The dipole moment μ_z of H₃CAl from energy bounds alone

H₃CAl has C–Al in that order along the threefold axis z, and one H in the yz plane. It has C–H = 1.11 Å, C–Al = 2.00 Å and ∠HCAl = 112°. Ĥ is the Coulomb Hamiltonian of 10 electrons (12 more are frozen) in 8 orbitals: 5a₁² 2e⁴ 6a₁² 7a₁² of Hartree–Fock (RHF) in cc-pVDZ, and the lowest 3 of the 6 virtual combinations closest to the STO-3G space. Its rounded integrals define a finite-basis problem, not the continuum one. Energies are in mEh, with totals counted from E(RHF) = −281.503 Eh. The Fock levels are 5a₁ −908 (54% on C), 2e −527 (51% on C), 6a₁ −471, 7a₁ −277 (77% on Al), 3e 196 (98% on Al) and 8a₁ 492 (69% on Al). Percentages are uncertified weights of orbitals on sets of like atoms and, below, of vectors in excitations i → a of the RHF determinant (only the largest are listed).

ψ is the lowest of 616 ¹A′ states (in Cs), and A is the dipole moment μ_z, Σqz over all charges q, about the centre of nuclear charge (in D). Operators are projected on these states. Enclose ⟨A⟩ in ψ from the concavity of the lowest energy of Ĥ + λA, using a sharp floor under the second level and these trial states, found anew at each λ in fixed orbitals: configuration interaction truncated by excitation rank. Bounds are rounded outwards. Widths are taken from the printed bounds; other table entries, intermediate steps and diagnostics use unrounded values.

As exceptions, the worked example's bounds on ⟨A⟩, its δ, each λ* and ratios quoted in the text come from the printed numbers. The Ritz bound U is rounded up, and Temple's L down.

Shell by shell, RHF gives −31.208 (frozen electrons) + 2×5.958 (5a₁) + 4×6.260 (2e) + 2×1.724 (6a₁) − 2×5.056 (7a₁) ≈ −0.92. A's spectrum lies between A₋ = −59.7 and A₊ = 14. With ψ as a trial state, the lowest ¹A′ level of Ĥ + λ(A + 0.9) obeys E₀(λ) ≤ E₀(0) + λ(⟨A⟩ + 0.9). So ⟨A⟩ is enclosed by a Ritz bound U ≥ E₀(0) and Temple's L = E − σ²/(β − E) ≤ E₀(±λ), where E and σ are a trial state's mean energy and spread. β is the second level (at λ = 0, 90% 7a₁ → 3e) rounded down, and is proved by an untimed Cholesky factorization after lifting the lowest state. λ is in mEh per D.

CISDT (242 functions) has U = −27.26. At λ = 10, L = −31.727 − 25.800²/(180 + 31.727) ≈ −34.88, so ⟨A⟩ ≥ −0.9 + (−34.88 + 27.26)/10 ≈ −1.7. At λ = −10, L = −33.366 − 25.728²/(193 + 33.366) ≈ −36.3, so ⟨A⟩ ≤ −0.9 + (−27.26 + 36.29)/10 ≈ 0.1.
λ | E | σ | β | L | ⟨A⟩
−50 | −168.50 | 17.6 | 55 | −169.90 | ≤ 2.0
−20 | −50.21 | 24.0 | 175 | −52.77 | ≤ 0.4
−10 | −33.37 | 25.7 | 193 | −36.29 | ≤ 0.1
−5 | −28.99 | 26.2 | 197 | −32.03 | ≤ 0.1
−2 | −27.64 | 26.3 | 198 | −30.71 | ≤ 0.9
0 | −27.26 | 26.3 | 197 | −30.36 | –
2 | −27.31 | 26.3 | 195 | −30.43 | ≥ −2.5
5 | −28.17 | 26.2 | 191 | −31.30 | ≥ −1.8
10 | −31.73 | 25.8 | 180 | −34.88 | ≥ −1.7
20 | −47.16 | 24.3 | 142 | −50.28 | ≥ −2.1
50 | −184.52 | 18.7 | −83 | −187.96 | ≥ −4.2

Summed over excited states, the uncertified curvature −E₀″(0) is χ = 2×1.28²/473 (88% 2e → 3e) + 2×1.70²/502 (91% 7a₁² → 3e²) + 2×4.53²/553 (89% 7a₁ → 8a₁) + 2×1.92²/663 (63% 6a₁ → 8a₁) + … ≈ 0.105. If the uncertainty δ = U − L(0) = 3.10 and χ stayed constant, ±λ would give a width of 2δ/λ + χλ, which is least, 1.6, at λ* = √(6.20/0.105) ≈ 7.7. Of the actual 1.8, rounding aside, about 63% comes from curvature, 32% from the errors of L and the rest from the error of U.

For each trial space, trying round λ in a range set by λ*, the excitation gap and A's spread, and with the width in units of 0.0985, the distance from RHF's −0.9161 to the uncertified true −0.8176:
trial | dimension | ms each | δ | λ* | best λ tried | lower | upper | width
RHF | 1 | <0.1 | 130 | 50 | ±20 | −15 | 10 | 250
CISD | 76 | 0.8 | 3.9 | 8.6 | ±10 | −1.8 | 0.3 | 21
CISDT | 242 | 5 | 3.1 | 7.7 | ±10 | −1.7 | 0.1 | 18
CISDTQ | 471 | 18 | 0.015 | 0.53 | ±0.5 | −0.88 | −0.75 | 1.3
CISDTQ5 | 586 | 35 | 0.00024 | 0.068 | ±0.05 | −0.825 | −0.810 | 0.15

From CISDT to CISDTQ5, δ shrinks 13000-fold and the width 120-fold. The RHF value, −0.9161, is first excluded by CISDTQ, and CISDTQ5 proves that correlation in this space raises ⟨A⟩ by 0.091 to 0.107 D. ⟨A⟩ is negative, as CISDTQ is the first to prove. Of the uncertified shift, 0.0985, changes of occupation (chiefly 5a₁ −0.002, 6a₁ −0.025, 7a₁ −0.041, 3e +0.054 and 8a₁ +0.015) supply −0.0814. The other 0.1799 is off-diagonal, A_pq times the density matrix, with its largest terms from 6a₁–7a₁ (2×4.24×0.0194 ≈ 0.16), 7a₁–8a₁ (2×3.41×0.0105 ≈ 0.072) and 6a₁–8a₁ (2×1.27×(−0.0195) ≈ −0.050).

Varying C–Al, with new orbitals but λ kept near its best value above, CISDTQ5 gives:
C–Al | RHF value | β − U | δ | λ | lower | upper
2.00 Å | −0.916 | 225 | 0.00024 | ±0.05 | −0.825 | −0.810
2.30 Å | 0.383 | 209 | 6.8×10⁻⁵ | ±0.05 | 0.3975 | 0.4076
2.70 Å | 2.046 | 180 | 1.9×10⁻⁵ | ±0.05 | 1.792 | 1.805
3.20 Å | 3.904 | 145 | 7.2×10⁻⁶ | ±0.05 | 3.035 | 3.055

So ⟨A⟩ rises at each step from 2.00 Å to 3.20 Å, and it has opposite signs at 2.00 Å and 2.30 Å.